Bounds on the spin states of a ligand-centred triangle of three spin-1/2 ions, with an extra electron

The cluster has five orbitals and eight electrons, with model parameters in eV:
- ions A, B and C: orbital d₁ at ε = −3; U = 6
- ligand L: orbitals x and y at ε = −6; U = 4, J = 1.2
Each atom has Σ εᵢnᵢ + U Σ nᵢ↑nᵢ↓, plus Kanamori's (U − 5J/2)nᵢnⱼ − 2J Sᵢ·Sⱼ + J(c†ᵢ↑c†ᵢ↓cⱼ↓cⱼ↑ + h.c.) for each pair of its orbitals. The hopping −t Σσ (c†ᵢσ cⱼσ + h.c.) has t = 1.2 for A(d₁)–L(x); t = −0.6 for B(d₁)–L(x) and C(d₁)–L(x); t = 1.04 for B(d₁)–L(y); t = −1.04 for C(d₁)–L(y).

E(S) is this finite model's lowest energy with total spin S, measured from −18 eV, the rounded minimum without hopping. Which spin is lowest, and how much of the Hilbert space does a proof need?

Bounds are rounded outwards (lower ones down, upper ones up, after a tiny safety margin that can shift even round values). Unless stated otherwise, differences and percentages come from the printed numbers, and those marked ≤ are rounded up.

Write n(s) for an atom with n electrons and spin s. The atomic multiplets used below are
- A, B and C: 0(0) at 0; 1(1/2) at −3; 2(0) at 0
- L: 2(1) at −11.6; 2(0) at −9.2 and −6.8; 3(1/2) at −12; 4(0) at −12

Sort the states of spin S into classes by the multiplet on each atom, merging classes that differ by a symmetry of the bond pattern. If a state's parts have lengths xₖ, then ⟨H⟩ ≥ Σ fₖxₖ² − 2Σ τₖₗxₖxₗ, where fₖ is class k's atomic energy and τₖₗ, for l < k, is the norm of the hopping between two classes. So this comparison matrix's lowest eigenvalue bounds E(S) from below. The matrix has five classes for S = 0 and three classes for S = 1.

class | A B C L | f | τ to earlier rows, S = 0 | τ to earlier rows, S = 1 | x² at the bound, S = 1 | true weight
1 | 2(0) 1(1/2) 1(1/2) 4(0) | 0 | – | – | 0.739 | 0.739
2 | 2(0) 2(0) 1(1/2) 3(1/2) | 3 | 1.90 to 1 | 2.08 to 1 | 0.243 | 0.243
3 | 2(0) 2(0) 0(0) 4(0) | 6 | 1.70 to 2 | no such state | – | –
4 | 2(0) 2(0) 2(0) 2(1) | 6.4 | no such state | 2.08 to 2 | 0.018 | 0.018
5 | 2(0) 2(0) 2(0) 2(0) | 8.8 | 2.08 to 2 | no such state | – | –
6 | 2(0) 2(0) 2(0) 2(0) | 11.2 | 2.08 to 2 | no such state | – | –

With their entries unrounded, the matrices' lowest eigenvalues are at least −1.1957 and −1.1931. Next, keep all states below a cut in f. Alone they give an upper bound. Keeping their coupling to the rest, whose own block is replaced by floors from its comparison matrix, gives a lower bound. For S = 1 the cuts keep 3, 9 and 10 of 10 states. The last row is a verified diagonalization, and the others took 0.05 s in all.

method | E(0) | E(1)
classes by charge alone | ≥ −1.105 | ≥ −1.194
classes by multiplet | ≥ −1.196 | ≥ −1.194
cut at 1 eV | [−1.196, 0.001] | [−1.194, 0.001]
cut at 6 eV | [−1.005, −0.919] | [−1.194, −1.063]
cut at 10 eV | [−1.005, −1.004] | [−1.194, −1.193]
all states | [−1.0049, −1.0048] | [−1.1931, −1.1930]

For S = 1 the multiplet bound is tight to 10⁻⁶ eV before rounding. Finer classes needn't help: for S = 0, splitting the charge classes by multiplet lowers the bound. The ground state is a triplet, and the singlet is 188.1 to 188.3 meV higher. Given its upper bound, the rows down to classes by charge alone already exclude the other spin shown. Comparing the bounds by multiplet with each other would wrongly favour S = 0.

With every hopping scaled, the bound by multiplet and a numerical eigenvector give these brackets.

factor | E(0) | E(1) | width/|E(1)|
0.25 | [−0.0753, −0.0739] | [−0.08868, −0.08867] | ≤0.02%
0.5 | [−0.303, −0.283] | [−0.33993, −0.33992] | ≤0.01%
1.5 | [−2.531, −1.982] | [−2.31601, −2.31600] | ≤0.01%
2 | [−4.114, −3.113] | [−3.57333, −3.57332] | ≤0.01%